Quantum Max Cut on a polyhedron of 9 triangles and 3 pentagons, with weights

On 11 qubits, hᵢⱼ = (1 − SWAPᵢⱼ)/2 projects on a singlet. Bound the top eigenvalue λ of Σ w hᵢⱼ over the 21 edges:
w = 3 on 1–2, 4–11, 5–6
w = 2 on 1–7, 1–9, 2–4, 2–5, 4–5, 6–7, 6–10, 7–8, 8–9, 8–10, 9–11, 10–11
w = 1 on 2–3, 3–4, 3–5, 7–9, 7–10, 9–10

Bounds are rounded outwards (lower ones down, upper ones up). Percentages come from the printed bounds, and the share of λ that the matching achieves is rounded down.

Any state's score bounds λ from below. A maximum cut, {1,3,5,6,8,11} | {2,4,7,9,10}, misses 2–4, 3–5, 5–6, 7–9, 7–10, 9–10, and scores 30/2 as a product state. Singlets on the matching 1–2, 4–11, 5–6, 7–9, 8–10 leave 1/4 on the other edges, and score 12 + 27/4 = 18.75.

From above, a star of d edges has Σh ≤ (d+1)/2, so the positive parts of 2⟨h⟩ − 1 form a fractional matching. Its dual, yᵢ + yⱼ ≥ w with y = 2 on {1}, 3/2 on {4,5,6,8,11}, 1 on {2} and 1/2 on {7,9,10} (0 elsewhere), gives λ ≤ (39 + 12)/2 = 25.5.

Squares of Hermitian operators are nonnegative, and expand by h² = h and {hᵢⱼ, hᵢₖ} = (hᵢⱼ + hᵢₖ − hⱼₖ)/2. Images are under the 6 symmetries generated by (4 5)(6 11)(7 9) and (1 6)(2 5)(9 10).
  (8 − 5h₁,₂ − 4(h₁,₇ + h₁,₉))² = 64 − 35h₁,₂ − 30(h₁,₇ + h₁,₉) − 10(h₂,₇ + h₂,₉) − 8h₇,₉, weight 16, 3 images
  (9 − 4(h₁,₂ + h₂,₃ + h₂,₄ + h₂,₅))² = 81 − 32(h₁,₂ + h₂,₃ + h₂,₄ + h₂,₅) − 8(h₁,₃ + h₁,₄ + h₁,₅ + h₃,₄ + h₃,₅ + h₄,₅), weight 5, 3 images
  (2 − (h₇,₈ + h₈,₉ + h₈,₁₀))² = 4 − 2(h₇,₈ + h₈,₉ + h₈,₁₀) − 0.5(h₇,₉ + h₇,₁₀ + h₉,₁₀), weight 240
  (3 − 2(h₂,₄ + h₂,₅ + h₄,₅))² = 9 − 6(h₂,₄ + h₂,₅ + h₄,₅), weight 20
The weighted sum is ≥ 0, with constant 3×16×64 + 3×5×81 + 240×4 + 20×9 = 5427. Dropping non-edges, each coefficient of −h should reach 240w:
  1–2, 4–11, 5–6: 16×35 + 5×32 = 720
  1–7, 1–9, 6–7, 6–10, 9–11, 10–11: 16×30 = 480
  2–3, 3–4, 3–5: 5×32 + 2×5×8 = 240
  2–4, 2–5, 4–5: 2×5×32 + 5×8 + 20×6 = 480
  7–8, 8–9, 8–10: 240×2 = 480
  7–9, 7–10, 9–10: 16×8 + 240×0.5 = 248
So λ ≤ 5427/240 = 22.6125.

Diagonalization certifies 20.5805 ≤ λ ≤ 20.5806. Measured from the lower end, the stars are 24% off and these squares 9.9%. At level k of a hierarchy, a semidefinite program finds the best sum of squares of degree-k polynomials in Paulis or swaps:
  Pauli level 1 (16 moments): λ ≤ 27.7977, 35% off
  swap level 1 (208 moments): λ ≤ 21.6053, 5.0% off
  Pauli level 2 (208 moments, 0.1 s): λ ≤ 21.1090, 2.6% off
  swap level 1 plus products of two edges (1015 moments, 2 s): λ ≤ 20.6267, 0.22% off

Uncertified ⟨h⟩ at swap level 1 (in brackets, one of several top eigenstates, symmetrized), for one edge of each symmetry class: 0.71 (0.72) on 1–2, 0.59 (0.53) on 1–7, 0.41 (0.31) on 2–3, 0.45 (0.44) on 2–4, 0.64 (0.58) on 7–8, 0.11 (0.23) on 7–9. The relaxation puts 17.809 on the 55 pairs within {1…11}, where a total spin ≥ 1/2 allows (11 − 1)(11 + 3)/8 = 17.5. That constraint alone gives 21.5206, closing 8% of the gap.

Total spin 11/2 scores 0. For each lower total spin S, the top eigenvalue, and its bound from swap level 1 with ⟨hS²⟩ = S(S+1)⟨h⟩ imposed:
  S = 9/2, irrep [10,1], dimension 11 − 1 = 10: x/2 ≈ 6.122, where x³ − 26x² + 210x − 509 = 0; bound 6.545
  S = 7/2, irrep [9,2], dimension 55 − 11 = 44: 11.752; bound 12.574
  S = 5/2, irrep [8,3], dimension 165 − 55 = 110: 16.294; bound 17.225
  S = 3/2, irrep [7,4], dimension 330 − 165 = 165: 19.707; bound 20.255
  S = 1/2, irrep [6,5], dimension 462 − 330 = 132: 20.581; bound 21.514
Only S = 1/2 has a bound reaching λ.

By the printed squares alone, the matching achieves 18.75/22.6125 ≥ 82.9% of λ.